Bounds on Li₃He⁹⁺ (centred triangle, R = 1 bohr) carried over from other molecules

Two electrons move in the continuum around fixed nuclei: Li(1), Li(2) and Li(3) form an equilateral triangle, at a distance R from He at its centre, where R = 1. In atomic units Ĥ = h₁ + h₂ + 1/r₁₂, with h = −∇²/2 − 2/r_He − 3/r_Li(1) − 3/r_Li(2) − 3/r_Li(3). Energies omit the nuclear repulsion, 3·6/1 + 3·9/1.7321 ≈ 33.588. The point group is D3h, with He at (0, 0, 0), Li(1) at (1.00, 0, 0), Li(2) at (−0.50, 0.87, 0) and Li(3) at (−0.50, −0.87, 0). How well do certified results for other charges and sizes bound the energy E of its lowest singlet and triplet, with no new integral?

Bounds are rounded outwards (lower ones down, upper ones up), with L/κ and its weighted sum rounded down and the cost of missing charge up. Percentages come from the printed numbers.

Let another molecule have the certified lower bound L, and fit on some of these centres when enlarged κ times. Scaling gives κT − ΣZ/r + 1/r₁₂ ≥ L/κ with its charges Z, where T is the kinetic energy. Averaging over equivalent placings shares those charges out. From a library of solved molecules of comparable charge and size, a linear program picks some, with weights w that use no more repulsion than Ĥ has (Σw ≤ 1), and leave a share t = 1 − Σwκ ≥ 0 of T. If charges totalling z are missing once w is rounded down, they and tT are bounded like a hydrogenic atom, which costs z²/t for singlets and 5z²/(8t) for triplets. Then E is at least Σ wL/κ less that cost. Each row names a molecule, its charges and the centres that it is put on, and κ is the first two centres' distance here over that in the molecule (rounded up if irrational).

singlets of diatomics | L | κ | Z at He | Z at Li(1) | L/κ | w
Be₂⁶⁺ (4, 4) on He, Li(1) | −20.757 | 1/1.5 = 2/3 | 4 | 4/3 | −31.136 | 0.224
B₂⁸⁺ (5, 5) on Li(1), Li(2) | −29.508 | 1.732051/2 ≈ 0.86603 | 0 | 10/3 | −34.073 | 0.208
C₂¹⁰⁺ (6, 6) on Li(1), Li(2) | −43.354 | 1.732051/1.5 ≈ 1.15471 | 0 | 4 | −37.546 | 0.409
N₂¹²⁺ (7, 7) on He, Li(1) | −65.942 | 1/0.8 = 1.25 | 7 | 7/3 | −52.754 | 0.157
weighted sum |  | 299398189/300000000 | 1.995 | 8983/3000 | −37.7004 | 0.998

With z = 0.005 + 3·17/3000 and t = 601811/300000000, E ≥ −37.7004 − 0.2413 = −37.9417.

singlets of up to three centres | L | κ | Z at He | Z at Li(1) | L/κ | w
Li₃⁷⁺ (3, 3, 3) on Li(1), He, Li(2) | −16.065 | 1/1.5 = 2/3 | 3 | 2 | −24.098 | 0.391
Be₃¹⁰⁺ (4, 4, 4) on Li(1), He, Li(2) | −35.433 | 1/0.8 = 1.25 | 4 | 8/3 | −28.347 | 0.206
C₃¹⁶⁺ (6, 6, 6) on Li(1), Li(2), Li(3) | −60.498 | 1.732051/1 ≈ 1.73206 | 0 | 6 | −34.929 | 0.277
weighted sum |  | 149692093/150000000 | 1.997 | 449/150 | −24.9372 | 0.874

With z = 0.003 + 3·1/150 and t = 307907/150000000, E ≥ −24.9372 − 0.2578 = −25.1950.

singlets of up to four centres | L | κ | Z at He | Z at Li(1) | L/κ | w
Li₃H⁸⁺ (1, 3, 3, 3) on He, Li(1), Li(2), Li(3) | −18.426 | 1/1 = 1 | 1 | 3 | −18.426 | 0.5
He₄⁶⁺ (2, 2, 2, 2) on He, Li(1), Li(2), Li(3) | −12.617 | 1/1.25 = 0.8 | 2 | 2 | −15.772 | 5/24
He₄⁶⁺ (2, 2, 2, 2) on He, Li(1), Li(2), Li(3) | −9.140 | 1/2 = 0.5 | 2 | 2 | −18.280 | 1/24
Be₄¹⁴⁺ (4, 4, 4, 4) on He, Li(1), Li(2), Li(3) | −44.400 | 1/0.8 = 1.25 | 4 | 4 | −35.520 | 0.25
weighted sum |  | 1 | 2 | 3 | −22.1405 | 1

No charge is missing, so E ≥ −22.1405. From above, the library's best singlet trial function for this shape, that of He₃H⁵⁺ (1, 2, 2, 2) on He, Li(1), Li(2), Li(3), with κ = 0.8, has T ≤ 3.034, 1/r₁₂ ≤ 0.731 and Σ1/r ≥ 2.367 at He and 1.858 at Li(1)/Li(2)/Li(3), so E ≤ 3.034/0.8² + (0.731 − 2·2.367 − 9·1.858)/0.8 ≤ −21.165.

triplets of diatomics | L | κ | Z at He | Z at Li(1) | L/κ | w
Be₂⁶⁺ (4, 4) on He, Li(1) | −20.686 | 1/1.5 = 2/3 | 4 | 4/3 | −31.029 | 0.371
C₂¹⁰⁺ (6, 6) on Li(1), Li(2) | −43.352 | 1.732051/1.5 ≈ 1.15471 | 0 | 4 | −37.544 | 0.47
N₂¹²⁺ (7, 7) on He, Li(1) | −65.329 | 1/0.8 = 1.25 | 7 | 7/3 | −52.264 | 0.073
O₂¹⁴⁺ (8, 8) on Li(1), Li(2) | −76.024 | 1.732051/1.25 ≈ 1.38565 | 0 | 16/3 | −54.866 | 0.084
weighted sum |  | 29930749/30000000 | 1.995 | 2.993 | −37.5815 | 0.998

With z = 0.005 + 3·0.007 and t = 69251/30000000, E ≥ −37.5815 − 0.1831 = −37.7646.

triplets of up to three centres | L | κ | Z at He | Z at Li(1) | L/κ | w
Li₃⁷⁺ (3, 3, 3) on Li(1), He, Li(2) | −15.716 | 1/1.5 = 2/3 | 3 | 2 | −23.574 | 0.391
Be₃¹⁰⁺ (4, 4, 4) on Li(1), He, Li(2) | −33.378 | 1/0.8 = 1.25 | 4 | 8/3 | −26.703 | 0.206
C₃¹⁶⁺ (6, 6, 6) on Li(1), Li(2), Li(3) | −59.660 | 1.732051/1 ≈ 1.73206 | 0 | 6 | −34.445 | 0.277
weighted sum |  | 149692093/150000000 | 1.997 | 449/150 | −24.2596 | 0.874

With z = 0.003 + 3·1/150 and t = 307907/150000000, E ≥ −24.2596 − 0.1611 = −24.4207.

triplets of up to four centres | L | κ | Z at He | Z at Li(1) | L/κ | w
Li₃H⁸⁺ (1, 3, 3, 3) on He, Li(1), Li(2), Li(3) | −17.841 | 1/1 = 1 | 1 | 3 | −17.841 | 0.5
He₄⁶⁺ (2, 2, 2, 2) on He, Li(1), Li(2), Li(3) | −11.533 | 1/1.25 = 0.8 | 2 | 2 | −14.417 | 5/24
He₄⁶⁺ (2, 2, 2, 2) on He, Li(1), Li(2), Li(3) | −8.758 | 1/2 = 0.5 | 2 | 2 | −17.516 | 1/24
Be₄¹⁴⁺ (4, 4, 4, 4) on He, Li(1), Li(2), Li(3) | −40.976 | 1/0.8 = 1.25 | 4 | 4 | −32.781 | 0.25
weighted sum |  | 1 | 2 | 3 | −20.8492 | 1

No charge is missing, so E ≥ −20.8492. From above, the library's best triplet trial function for this shape, that of Li₃H⁸⁺ (1, 3, 3, 3) on He, Li(1), Li(2), Li(3), with κ = 1, has T ≤ 8.478, 1/r₁₂ ≤ 0.662 and Σ1/r ≥ 2.382 at He and 2.733 at Li(1)/Li(2)/Li(3), so E ≤ 8.478 + (0.662 − 2·2.382 − 9·2.733) ≤ −20.221.

Solving this system directly shows the losses. In brackets is each bound's distance from the direct upper bound, relative to the ionization energy (the ion's ground energy, from a separate trial function, less this level's upper bound: −11.324 + 21.479 = 10.155 for ¹A₁′, −11.324 + 20.430 = 9.106 for ³E′):

spin | direct enclosure | direct, without electron repulsion | carried lower bounds | carried upper bound
singlet | [−21.479973, −21.479796] | −22.654 (12%) | −37.9417 (162%), −25.1950 (37%), −22.1405 (6.5%) | −21.165 (3.1%)
triplet | [−20.430793, −20.430452] | −21.201 (8.5%) | −37.7646 (190%), −24.4207 (44%), −20.8492 (4.6%) | −20.221 (2.3%)

The carried bounds alone put the triplet at least 0.3158 above the singlet.